Certifying the spin gap of a Möbius ladder with 5 rungs in the Hubbard model

The 10 sites have one orbital each, and the 15 bonds are 1–2–…–10, 1–6, 1–10, 2–7, 3–8, 4–9 and 5–10. The Hamiltonian is H = −t Σ hᵢⱼ + U Σ nᵢ↑nᵢ↓, where hᵢⱼ = Σσ (c†ᵢσ cⱼσ + h.c.) hops along a bond. Here t = 1 and U = 4, so energies are in units of t.

For nine electrons in this finite lattice model, E(S) is the lowest energy with total spin S. Which spin lies lowest, and by how much?

Bounds are rounded outwards (lower ones down, upper ones up). Gaps and percentages come from the rounded numbers.

The one-electron levels are ±3, ±1.618 (twice) and ±0.618 (twice), so nine free electrons leave an open shell, with three in the two orbitals at −0.618. The table has the first four of the five possible spins.

S | multiplets | free electrons | E(S) ≤ (Lanczos vector)
1/2 | 27,720 | −14.33 | −8.478
3/2 | 19,800 | −13.09 | −7.763
5/2 | 4,950 | −10.85 | −6.714
7/2 | 440 | −7.62 | −5.086

The trial states suggest Δ = E(3/2) − E(1/2) ≈ 0.715, but a positive lower bound on Δ needs a lower bound on E(3/2) above −8.478. We minimize ⟨H⟩ over moments for which ⟨A†B⟩ is a positive semidefinite matrix, and verify the dual solution in interval arithmetic. The sector enters as ⟨A†Z⟩ = 0 for Z = Σnᵢ − 9 and the total Sᶻ − S and S⁺, which annihilate a multiplet's top state. Moments are averaged over the 20 permutations of the sites that preserve H. Rung 0 draws A and B from 1, cᵢσ, nᵢ, nᵢ↑nᵢ↓, cᵢ↑cᵢ↓ and the spins Sᵢ, and each later rung adds a family, all together with adjoints, spin-rotated images and i ↔ j.

rung | added | moments | seconds | E(1/2) ≥ | E(3/2) ≥ | Δ ≥ | Δ ≤
0 | – | 53 and 53 | 0.1 | −14.327 | −13.091 | −4.613 | 6.564
1 | nᵢ↓cᵢ↑ on the 10 sites | 73 and 73 | 0.1 | −9.986 | −9.327 | −0.849 | 2.223
2 | Sᶻᵢcⱼ↑ + S⁻ᵢcⱼ↓ on the 15 bonds | 179 and 179 | 0.4 | −9.321 | −8.626 | −0.148 | 1.558
3 | Sᶻᵢcₖ↑ + S⁻ᵢcₖ↓ on the 20 pairs i, k two bonds apart | 439 and 439 | 2.4 | −9.087 | −8.475 | 0.003 | 1.324
4 | c†ᵢσ cⱼσ′ and cᵢσ cⱼσ′ on the 15 bonds | 582 and 582 | 3.7 | −9.082 | −8.462 | 0.016 | 1.319
5 | nᵢcⱼ↑ on the 15 bonds | 813 and 813 | 7.3 | −9.028 | −8.403 | 0.075 | 1.265
6 | c†ⱼ↓cᵢ↑cᵢ↓ on the 15 bonds | 1100 and 1100 | 13 | −8.957 | −8.346 | 0.132 | 1.194

Rung 3 is the first to prove Δ > 0, and the last bracket is 149% as wide as the expected gap. For the other spins, rung 1 without the condition on S⁺ gives E(S) ≥ −8.003 for all S ≥ 5/2. So the ground state is a doublet, and these bounds put every other spin at least 0.132 higher. The differences of each rung's two lower bounds, 0.659, 0.695, 0.612, 0.620, 0.625 and 0.611 from rung 1 on, are only estimates. At rung 6, a rotation-invariant mixture with only ⟨S²⟩ ≥ 15/4 has 520 moments and gives E(3/2) ≥ −8.983, a loss of 0.637. Keeping Sᶻ = 3/2 but dropping the condition on S⁺ gives −8.349, a loss of 0.003.

Some uncertified moments at rung 6, beside the symmetry-averaged trial states', are:

moment | S = 1/2, optimum | S = 1/2, trial | S = 3/2, optimum | S = 3/2, trial
⟨Sᶻ₁⟩ | 0.050 | 0.050 | 0.150 | 0.150
⟨h₁₂⟩ | 0.922 | 0.943 | 0.740 | 0.716
⟨h₁₆⟩ | 0.596 | 0.582 | 0.765 | 0.814
electrons per orbital at −3.000 | 1.898 | 1.896 | 1.888 | 1.885
electrons per orbital at −1.618 | 1.776 | 1.825 | 1.701 | 1.785
electrons per orbital at −0.618 | 1.360 | 1.351 | 1.128 | 1.025
electrons per orbital at 0.618 | 0.270 | 0.204 | 0.562 | 0.540
electrons per orbital at 1.618 | 0.104 | 0.130 | 0.127 | 0.162

For other values of U the first rungs give these lower bounds on Δ.

U | E(1/2) ≤ | E(3/2) ≤ | difference | rung 1 | rung 2 | rung 3 | rung 4 | rung 5 | rung 6
−8 | −37.967 | −32.479 | 5.488 | 3.417 | 3.739 | 3.847 | 3.924 | 4.172 | 4.609
−2 | −18.879 | −17.104 | 1.775 | 1.105 | 1.199 | 1.287 | 1.306 | 1.422 | 1.562
1 | −12.465 | −11.403 | 1.062 | 0.761 | 0.896 | 0.949 | 0.955 | 0.978 | 0.996
2 | −10.879 | −9.950 | 0.929 | 0.183 | 0.510 | 0.608 | 0.621 | 0.665 | 0.700
8 | −5.967 | −5.531 | 0.436 | −1.884 | −0.834 | −0.636 | −0.603 | −0.514 | −0.434
16 | −4.313 | −4.082 | 0.231 | −2.280 | −1.117 | −0.888 | −0.831 | −0.708 | −0.605